Anticommuting sets for the transverse-field Ising model on an infinite decorated chain of three sites per cell

Each site has a spin ½ with Pauli matrices X, Y, Z, and a string is a product of these. H is the sum of h over all shifts of the site numbers by multiples of 3. Enclose the ground-state energy per cell, e₀, for
  (a) h = 3Z₁Z₃ + 3Z₁Z₄ + 3Z₂Z₃ − Z₃Z₅ + Z₃Z₆ − X₁ − X₂ − 2X₃
  (b) h = −Z₁Z₃ − Z₁Z₄ − Z₂Z₃ − Z₃Z₅ − Z₃Z₆ − 4X₁ − 4X₂ − 4X₃
  (c) h = Z₁Z₃ + Z₁Z₄ + Z₂Z₃ + Z₃Z₅ + Z₃Z₆ − 4X₁ − 4X₂ − 4X₃

Bounds are rounded outwards (lower ones down, upper ones up). Percentages come from the rounded numbers as printed.

(a) Giving each term its own lowest eigenvalue, e₀ ≥ −15. After averaging the state over shifts, a string and its shifts have the same mean. These terms anticommute:
  Z₁Z₃ with X₁, X₃
  Z₁Z₄ with X₁, X₄
  Z₂Z₃ with X₂, X₃
  Z₃Z₅ with X₃, X₅
  Z₃Z₆ with X₃, X₆
A sum Σ aP of mutually anticommuting strings squares to Σ a², so it is at least −√(Σ a²). Splitting the terms into such groups,
  −X₁ + 3Z₁Z₄ ≥ −√(1 + 9) = −√10
  −X₂ + 3Z₂Z₃ ≥ −√(1 + 9) = −√10
  −2X₃ + 3Z₁Z₃ ≥ −√(4 + 9) = −√13
  −Z₃Z₅ + Z₃Z₆ ≥ −2 (term by term)
and e₀ ≥ −2 − 2√10 − √13 ≥ −11.9302.

Putting a = ⟨P⟩ gives Σ⟨P⟩² ≤ 1 on any such set. These inequalities can be added with weights, even where the sets overlap. The weighted sets
  3 × {Z₁Z₃, X₃}
  3 × {Z₂Z₃, X₂}
  3 × {Z₁Z₄, X₁}
  1 × {Z₃Z₅, X₃}
  1 × {Z₃Z₆, X₃}
add up to 3⟨Z₁Z₃⟩² + 3⟨Z₁Z₄⟩² + 3⟨Z₂Z₃⟩² + ⟨Z₃Z₅⟩² + ⟨Z₃Z₆⟩² + 3⟨X₁⟩² + 3⟨X₂⟩² + 5⟨X₃⟩² ≤ 11. By Cauchy–Schwarz, with each squared coupling divided by its coefficient in that sum,
  ⟨h⟩² ≤ 11·(9/3 + 9/3 + 9/3 + 1 + 1 + 1/3 + 1/3 + 4/5) = 2057/15,
so e₀ ≥ −11.7104.

For an upper bound, start from the uniform mixture with Z₁Z₃ = Z₁Z₄ = −1, Z₃Z₅ = 1, repeated every three sites. With c = cos θ and s = sin θ, U = exp(iθG/2) has U†PU = cP + i·sPG if P anticommutes with G. Apply U, with all its repeats, in turn for
  G = Y₃Z₅, c₁ = 40/41, s₁ = −9/41
  G = Z₃Y₅, c₂ = 40/41, s₂ = −9/41
Only products of the fixed strings have nonzero means in the starting state, so ⟨Z₁Z₃⟩ = −c₁ = −40/41, ⟨Z₁Z₄⟩ = −1, ⟨Z₂Z₃⟩ = −c₁c₂ = −1600/1681, ⟨Z₃Z₅⟩ = c₁c₂ = 1600/1681, ⟨Z₃Z₆⟩ = −c₁² = −1600/1681, ⟨X₁⟩ = 0, ⟨X₂⟩ = −c₁s₂ = 360/1681, ⟨X₃⟩ = −s₁c₂ = 360/1681. This gives ⟨h⟩ = 3·(−40/41) + 3·(−1) + 3·(−1600/1681) − 1600/1681 − 1600/1681 − 360/1681 − 2·(360/1681) ≤ −11.3283.

Hence −11.7104 ≤ e₀ ≤ −11.3283, a gap of 3.4% of the trial energy's depth below the spectrum's mean (at 0). A ring of 12 sites gives −11.405 (uncertified).

(b) Term by term, e₀ ≥ −17. Grouping the terms,
  −4X₁ − Z₁Z₃ ≥ −√(16 + 1) = −√17
  −4X₂ − Z₂Z₃ ≥ −√(16 + 1) = −√17
  −4X₃ − Z₃Z₅ ≥ −√(16 + 1) = −√17
  −Z₁Z₄ − Z₃Z₆ ≥ −2 (term by term)
and e₀ ≥ −2 − 3√17 ≥ −14.3694.

The weighted sets
  2 × {Z₁Z₃, X₁}
  1 × {Z₁Z₃, X₃}
  3 × {Z₂Z₃, X₂}
  3 × {Z₁Z₄, X₁}
  1 × {Z₃Z₅, X₃}
  2 × {Z₃Z₅, X₅}
  3 × {Z₃Z₆, X₃}
add up to 3⟨Z₁Z₃⟩² + 3⟨Z₁Z₄⟩² + 3⟨Z₂Z₃⟩² + 3⟨Z₃Z₅⟩² + 3⟨Z₃Z₆⟩² + 5⟨X₁⟩² + 5⟨X₂⟩² + 5⟨X₃⟩² ≤ 15. By Cauchy–Schwarz,
  ⟨h⟩² ≤ 15·(1/3 + 1/3 + 1/3 + 1/3 + 1/3 + 16/5 + 16/5 + 16/5) = 169,
so e₀ ≥ −13.

For an upper bound, take the state (unnormalized, with Z = 1 on ↑), repeated every three sites:
  7|↑↑↑⟩ + 5|↑↑↓⟩ + 6|↑↓↑⟩ + 5|↑↓↓⟩ + 6|↓↑↑⟩ + 5|↓↑↓⟩ + 5|↓↓↑⟩ + 6|↓↓↓⟩ on sites 1, 2 and 3, with ⟨X₁⟩ = ⟨X₂⟩ = 254/257, ⟨Z₁⟩ = ⟨Z₂⟩ = 13/257, ⟨X₃⟩ = 250/257, ⟨Z₃⟩ = ⟨Z₁Z₃⟩ = ⟨Z₂Z₃⟩ = 35/257
A term's mean is the product of its parts' means in the blocks. This gives ⟨h⟩ = −35/257 − (13/257)·(13/257) − 35/257 − (35/257)·(13/257) − (35/257)·(35/257) − 4·(254/257) − 4·(254/257) − 4·(250/257) ≤ −12.0980.

Hence −13 ≤ e₀ ≤ −12.0980, a gap of 7.5% of the trial energy's depth below the spectrum's mean (at 0). A ring of 12 sites gives −12.356.

(c) Term by term, e₀ ≥ −17. Grouping the terms,
  −4X₁ + Z₁Z₃ ≥ −√(16 + 1) = −√17
  −4X₂ + Z₂Z₃ ≥ −√(16 + 1) = −√17
  −4X₃ + Z₃Z₅ ≥ −√(16 + 1) = −√17
  Z₁Z₄ + Z₃Z₆ ≥ −2 (term by term)
and e₀ ≥ −2 − 3√17 ≥ −14.3694.

The weighted sets
  2 × {Z₁Z₃, X₁}
  1 × {Z₁Z₃, X₃}
  3 × {Z₂Z₃, X₂}
  3 × {Z₁Z₄, X₁}
  1 × {Z₃Z₅, X₃}
  2 × {Z₃Z₅, X₅}
  3 × {Z₃Z₆, X₃}
add up to 3⟨Z₁Z₃⟩² + 3⟨Z₁Z₄⟩² + 3⟨Z₂Z₃⟩² + 3⟨Z₃Z₅⟩² + 3⟨Z₃Z₆⟩² + 5⟨X₁⟩² + 5⟨X₂⟩² + 5⟨X₃⟩² ≤ 15. By Cauchy–Schwarz,
  ⟨h⟩² ≤ 15·(1/3 + 1/3 + 1/3 + 1/3 + 1/3 + 16/5 + 16/5 + 16/5) = 169,
so e₀ ≥ −13.

For an upper bound, take the state, repeated every three sites:
  5|↑↑↑⟩ + 7|↑↑↓⟩ + 6|↑↓↑⟩ + 6|↑↓↓⟩ + 6|↓↑↑⟩ + 6|↓↑↓⟩ + 7|↓↓↑⟩ + 5|↓↓↓⟩ on sites 1, 2 and 3, with ⟨X₁⟩ = ⟨X₂⟩ = 72/73, ⟨Z₁⟩ = ⟨Z₂⟩ = ⟨Z₃⟩ = 0, ⟨X₃⟩ = 71/73, ⟨Z₁Z₃⟩ = ⟨Z₂Z₃⟩ = −12/73
This gives ⟨h⟩ = −12/73 − 12/73 − 4·(72/73) − 4·(72/73) − 4·(71/73) = −884/73 ≤ −12.1095.

Hence −13 ≤ e₀ ≤ −12.1095, a gap of 7.4% of the trial energy's depth below the spectrum's mean (at 0). A ring of 12 sites gives −12.300.